Consistent marginals for the spin-1 Heisenberg sawtooth chain with single-ion anisotropy and biquadratic exchange

Each cell n ∈ ℤ has spins aₙ and bₙ of length 1 (ħ = 1), and

H = Σₙ [aₙ·bₙ + bₙ·aₙ₊₁ + 0.5 aₙ·aₙ₊₁ + (aᶻₙ)² + (bᶻₙ)² − (aₙ·bₙ)² − (bₙ·aₙ₊₁)²].

Bound the ground-state energy per cell, e, by requiring a cluster's density matrix to look translation invariant.

Gaps and percentages come from the printed, rounded numbers, unless stated otherwise.

On the consecutive sites a₁, b₁, a₂, b₂ (written a₁…b₂), sharing each term equally among its copies gives

K = (1/2) [a₁·b₁ + a₂·b₂ + a₁·a₂ + (aᶻ₁)² + (aᶻ₂)² + (bᶻ₁)² + (bᶻ₂)²] + b₁·a₂ − (1/2) [(a₁·b₁)² + (a₂·b₂)²] − (b₁·a₂)²,

whose translates add up to H. The lowest sectors of K begin at −7.400 for total Sᶻ = 0 (19 states), −6.628 for ±1 (16) and −5.886 for ±2 (10). So e ≥ −7.400 (bounds are verified and rounded outwards). Averaged over translations, the true state has the same reduced density matrix (marginal) on a₁b₁ and a₂b₂, and minimizing ⟨K⟩ under that condition raises the bound to −7.162. To see what matters, each row below requires one more operator to have the same mean on all its copies in the cluster. Each was picked for its gain and simplicity, from up to 13 tried at that step.

operator | copies' means in the previous optimal density matrix | e ≥ | part of the full gain so far
(aᶻₙ)² | 0.14, 0.47 | −7.226 | 73%
(bᶻₙ)² | 0.50, 0.33 | −7.162 | 100%

The multipliers of these conditions add terms that cancel between translates. Rounded, they give the certificate

K′ = 0.5 a₁·b₁ + 0.5 a₂·b₂ + b₁·a₂ + 0.5 a₁·a₂ − 0.25 (aᶻ₁)² + 1.25 (aᶻ₂)² + 1.25 (bᶻ₁)² − 0.25 (bᶻ₂)² − 0.5 (a₁·b₁)² − 0.5 (a₂·b₂)² − (b₁·a₂)².

The lowest sectors of K′ begin at −7.16202 for total Sᶻ = 0, −6.680 for ±1 and −6.480 for ±2. So e ≥ −7.163. The last row's −7.162 uses the multipliers before rounding, in a separate certificate.

On b₁…b₃, equal shares give −7.446, and equal marginals on b₁a₂b₂ and b₂a₃b₃ give −6.890.

operator | copies' means in the previous optimal density matrix | e ≥ | part of the full gain so far | lost if only this row is dropped (from unrounded values)
(aₙ·bₙ)² | 2.41, 3.40 | −7.188 | 46% | 0.6%
(bᶻₙ)² | 0.27, 0.41, 0.19 | −7.074 | 67% | 46%
bₙ·aₙ₊₁ | −1.41, −1.01 | −6.936 | 92% | 29%
aₙ·bₙ | −1.10, −1.27 | −6.896 | 99% | 7%

Rounded, the multipliers of these conditions give

K″ = a₂·b₂ − 0.1 b₁·a₂ + 1.1 b₂·a₃ + 0.5 a₂·a₃ + 0.5 (aᶻ₂)² + 0.5 (aᶻ₃)² − 0.3 (bᶻ₁)² + 1.6 (bᶻ₂)² − 0.3 (bᶻ₃)² − 0.6 (a₂·b₂)² − 0.4 (a₃·b₃)² − 0.5 (b₁·a₂)² − 0.5 (b₂·a₃)².

The lowest sectors of K″ begin at −6.8993 for total Sᶻ = 0, −6.895 for ±1 and −6.377 for ±2. So e ≥ −6.900. The last row's −6.896 uses the multipliers before rounding, and the full −6.890 uses all the conditions, in separate certificates.

Matrix-product states of bond dimension χ give e ≤ −5.854 (χ = 2), −6.761 (χ = 4), −6.784 (χ = 8) and −6.788 (χ = 16 to 32). The best product state found has −4.673, so the correlation energy is about 2.115. The table's three lower bounds impose no condition, equal means for the terms of H, and equal marginals. The gap from the third to −6.788 is given relative to the correlation energy.

best cluster tried of each length | states | no condition | terms of H | marginals | gap | time
a₁b₁a₂ | 27 | −7.560 | −7.560 | −7.560 | 37% | 0.4 s
a₁…b₂ | 81 | −7.400 | −7.162 | −7.162 | 18% | 0.09 s
b₁…b₃ | 243 | −7.446 | −6.892 | −6.890 | 4.8% | 0.2 s
a₁…b₃ | 729 | −7.196 | −6.885 | −6.884 | 4.5% | 1 s

Hence −6.884 ≤ e ≤ −6.788. The lower bound comes from the marginals on a₁…b₃, by a separate certificate that is not printed. On a₁…b₃, operators outside H close 1% of the gap left at −6.885.

uncertified mean | optimum on 4 spins | on 6 | trial state
aₙ·bₙ | −1.289 | −1.174 | −1.090
bₙ·aₙ₊₁ | −1.289 | −1.174 | −1.090
aₙ·aₙ₊₁ | 0.660 | 0.490 | 0.372
(aᶻₙ)² | 0.476 | 0.411 | 0.348
(bᶻₙ)² | 0.480 | 0.416 | 0.353
(aₙ·bₙ)² | 2.935 | 2.804 | 2.748
(bₙ·aₙ₊₁)² | 2.935 | 2.804 | 2.748

The optimum has entropy under 0.01 bits on a₁…b₂ but 1.78 on a₁b₁, a drop that no translation-invariant state can have. On a₁…b₃ the drop is 1.8 bits.

With coefficient g on O = (aₙ·bₙ)² + (bₙ·aₙ₊₁)², equal marginals within a₁…b₃ and freshly optimized trial states with χ ≤ 16 give:

g | e ≥ | e ≤ | product state | gap | ⟨O⟩ at the optimum | in the trial state
−0.25 | −2.730 | −2.693 | −1.678 | 3.6% | 5.428 | 5.397
−0.5 | −4.100 | −4.050 | −2.676 | 3.6% | 5.519 | 5.449
−1 | −6.884 | −6.788 | −4.673 | 4.5% | 5.609 | 5.496
−1.5 | −9.702 | −9.542 | −6.672 | 5.6% | 5.656 | 5.520
−2 | −12.537 | −12.306 | −8.671 | 6.4% | 5.685 | 5.534